The magnetization curve of the spin-(5/2, ½) Heisenberg two-leg ladder with single-ion anisotropy

Each cell n ∈ ℤ has spins aₙ and bₙ of lengths 5/2 and ½ (ħ = 1), and

H = H₀ − h Sᶻ_total, with H₀ = Σₙ [aₙ·aₙ₊₁ + bₙ·bₙ₊₁ + 0.75 aₙ·bₙ + (aᶻₙ)²].

Bound M, the ground state's Sᶻ per cell, for h ≥ 0.

Bounds on energies, M and h are rounded outwards (lower ones down, upper ones up). Widths come from the printed bounds.

Let e(h) be the ground-state energy per cell. At h = 9, the translates of

K = a₁·a₂ + b₁·b₂ + 0.375 a₁·b₁ + 0.375 a₂·b₂ + 0.5 (aᶻ₁)² + 0.5 (aᶻ₂)² − 4.5 aᶻ₁ − 4.5 aᶻ₂ − 4.5 bᶻ₁ − 4.5 bᶻ₂

add up to H. The lowest sectors of K begin at −15.189 for total Sᶻ = 2 (16 states), −16.939 for 3 (12), −17.2394 for 4 (8) and −16.033 for 5 (4). So e(9) ≥ −17.240.

Below, L ≤ e comes in the same way from clusters of up to six spins, with the best added operator that cancels between translates. These are separate certificates, which are not printed, and L(9) = −16.775 improves on the bound from K. A matrix-product state with ⟨H₀⟩ ≤ ε and magnetization m (both rounded safely) gives e ≤ U = ε − hm, rounded up. Reversing all spins shows that M ≥ 0 for h > 0. A ground state at h is a trial state at h′, so (h′ − h)M ≤ U(h) − L(h′), and the best h′ on each side gives the last column. A cluster certificate proves M = 3 for h > 14.442.

h | ε | m | U | L | proved M
0 | −7.16 | 0 | −7.16 | −7.483 | within ±0.41
1.5 | −6.8812 | 0.3711 | −7.4378 | −7.762 | 0 to 0.77
3 | −6.0476 | 0.7421 | −8.2739 | −8.588 | 0.34 to 1.13
4.5 | −4.7688 | 1.0846 | −9.6495 | −9.964 | 0.70 to 1.46
6 | −3.1954 | 1.3851 | −11.506 | −11.835 | 1.02 to 1.75
7.5 | −1.3303 | 1.6617 | −13.793 | −14.121 | 1.30 to 1.99
9 | 0.8748 | 1.929 | −16.4862 | −16.775 | 1.57 to 2.22
10.5 | 3.4559 | 2.1938 | −19.579 | −19.802 | 1.86 to 2.47
12 | 6.4566 | 2.4604 | −23.0682 | −23.28 | 2.17 to 2.71
13.5 | 9.9814 | 2.7367 | −26.964 | −27.127 | 2.45 to 2.90
15 | 13.6875 | 3 | −31.3125 | −31.3125 | 3

The trial magnetization rises at every step of this grid until it saturates.

At h = 7.5, the rows 6 and 9 give (−11.835 + 13.793)/1.5 ≤ M ≤ (−13.793 + 16.775)/1.5. That interval depends on the cluster (a run of sites in the order a₁, b₁, a₂, …) as follows.

best of up to three clusters of each length, by the sum of both L | L(6) | L(9) | M(7.5) | width, as a part of saturation | time
a₁…b₂ | −12.439 | −17.24 | 0.90 to 2.30 | 47% | 0.3 s
a₁…a₃ | −11.839 | −16.78 | 1.30 to 2.00 | 23% | 3 s
first table (up to 6 spins) | −11.835 | −16.775 | 1.30 to 1.99 | 23% | 13 s

The rounded table can't prove an exactly flat plateau, but it limits how wide one can be. A state of magnetization M has ⟨H₀⟩ ≥ L + hM for every row of the first table. To be a ground state it must lie at or below every trial energy, which is possible only between the fields listed here for chosen values of M.

M | ⟨H₀⟩ ≥ | lowest h | highest h
0 | −7.483 | 0 | (−6.8812 + 7.483)/0.3711 ≤ 1.63
1 | −5.464 | (−5.464 + 6.0476)/(1 − 0.7421) ≥ 2.26 | (−3.1954 + 5.464)/(1.3851 − 1) ≤ 5.90
2 | 1.225 | (1.225 + 1.3303)/(2 − 1.6617) ≥ 7.55 | (6.4566 − 1.225)/(2.4604 − 2) ≤ 11.37